Temple's bound for an excited level of an electron and 4 charges in a centred triangle

Centre 1 (charge 2) is at (0,0,0); centres 2–4 (charge −0.25) are at height z = 0, 4 from the z axis, at azimuths 0°, 120° and 240°. They are held fixed. An electron in ℝ³, at distances r₁, …, r₄ from them, has H = −½Δ − 2/r₁ + 0.25/r₂ + 0.25/r₃ + 0.25/r₄ in atomic units. We enclose the lowest level E that transforms like z under D₃h, about the centroid, from a trial function's mean ⟨H⟩ and variance σ².

Bounds are rounded outwards (lower ones down, upper ones up), and gaps come from the printed numbers. Each basis's ⟨H⟩ and Eckart's numerator are rounded up, and ρ and Eckart's denominator down.

The point group D₃h makes the sites within {2–4} equivalent. The distances, which the sums use unrounded, are
site | to 1 | to 2 | to 3 | to 4 | others' charge/distance, summed
1 | 0 | 4 | 4 | 4 | −0.188
2 | 4 | 0 | 6.93 | 6.93 | 0.428

All trial functions below have E's symmetry. If ρ is at most the next level of that symmetry, then ⟨(H−E)(H−ρ)⟩ ≥ 0, so E ≥ ⟨H⟩ − σ²/(ρ − ⟨H⟩) once ⟨H⟩ < ρ. Birman–Schwinger with N Sturmian shells on each of the 4 sites and a bounded tail certifies these floors under the first three such levels:
N | lowest | second | third | time
2 | −0.490 | −0.223 | −0.223 | 7 ms
4 | −0.393 | −0.140 | −0.0871 | 20 ms
6 | −0.355 | −0.130 | −0.0675 | 20 ms
8 | −0.342 | −0.124 | −0.0650 | 30 ms
12 | −0.335 | −0.118 | −0.0619 | 0.1 s
17 | −0.3320 | −0.1160 | −0.06033 | 1.2 s
So take ρ = −0.116.

Now give each site Gaussians with exponents 0.006×2.5ʲ, j = 0–16 for p, 0–7 for d and 2–5 for f, and keep their combinations of that symmetry; the interval integrals take 1.9 s. Temple uses the Ritz vector, and Lehmann's bound is Temple's maximized over the basis, which grows in j or in angular momentum, whichever gives the smaller σ². The split is the percentage of σ² within 0.15 of a site, from 0.15 to 1.5, and beyond 1.5 (uncertified).
basis | size | ⟨H⟩ | σ² ≤ | split | Temple | Lehmann | its gap/(−E)
p, j≤4 | 10 | −0.3095 | 0.0406 | 1/82/17 | −0.520 | −0.337 | 8.3%
p, j≤6 | 14 | −0.33019 | 0.0110 | 14/83/3 | −0.3816 | −0.3360 | 1.8%
p, j≤8 | 18 | −0.33074 | 0.00115 | 65/27/8 | −0.3361 | −0.3337 | 0.89%
p, j≤11 | 24 | −0.330754 | 0.000132 | 14/12/74 | −0.33137 | −0.33133 | 0.17%
pd, j≤11 | 32 | −0.330820 | 7.16×10⁻⁵ | 26/7/67 | −0.33116 | −0.33114 | 0.097%
pdf, j≤11 | 44 | −0.330849 | 3.11×10⁻⁵ | 60/5/35 | −0.33100 | −0.33099 | 0.043%
pdf, j≤16 | 54 | −0.3308492 | 1.22×10⁻⁵ | 1/9/90 | −0.330906 | −0.330901 | 0.016%
In the last row Temple's bound is 1.22×10⁻⁵/0.215 ≈ 5.7×10⁻⁵ under ⟨H⟩, and beats the Sturmian floor −0.3320.

Raising the top exponent from 1.5 to 9.2 divides σ² by 9.6 and lifts Temple's bound by 0.046, while the unrounded ⟨H⟩ moves by 0.0006. In the row p, j≤4, Lehmann's vector cuts Temple's error, measured from −0.3308492, 31-fold although only 21% of it is the wanted state; 79% is the last row's second Ritz state, at −0.115.

Leaving out some of the 54 functions moves the two unrounded bounds as follows:
left out | ⟨H⟩ rises by | Lehmann falls by
j>8 | 7.4×10⁻⁶ | 0.0024
exponents up to 0.015 | 7.5×10⁻⁸ | 9.2×10⁻⁷
d | 1.2×10⁻⁵ | 8.2×10⁻⁵
f | 2.9×10⁻⁵ | 0.00015
those on {1} | 0.075 | 0.0058
those on {2–4} | 5.7×10⁻⁵ | 0.00026

With ρ = −0.223 from N = 2, Temple's last gap would be 0.00011 in place of 5.7×10⁻⁵. Lehmann's method with two levels under ρ = −0.0604 gives E ≥ −0.330891. Its floor for the second level of this symmetry, with the second Ritz value, puts that level in [−0.114903, −0.114822], which is [0.21594, 0.21607] above E. By Eckart's inequality, at most (⟨H⟩ − E)/(ρ − E) ≤ 4.2×10⁻⁵/0.214 ≤ 0.00020 of the last Ritz vector's squared norm lies outside the true state. Altogether −0.330891 ≤ E ≤ −0.3308492.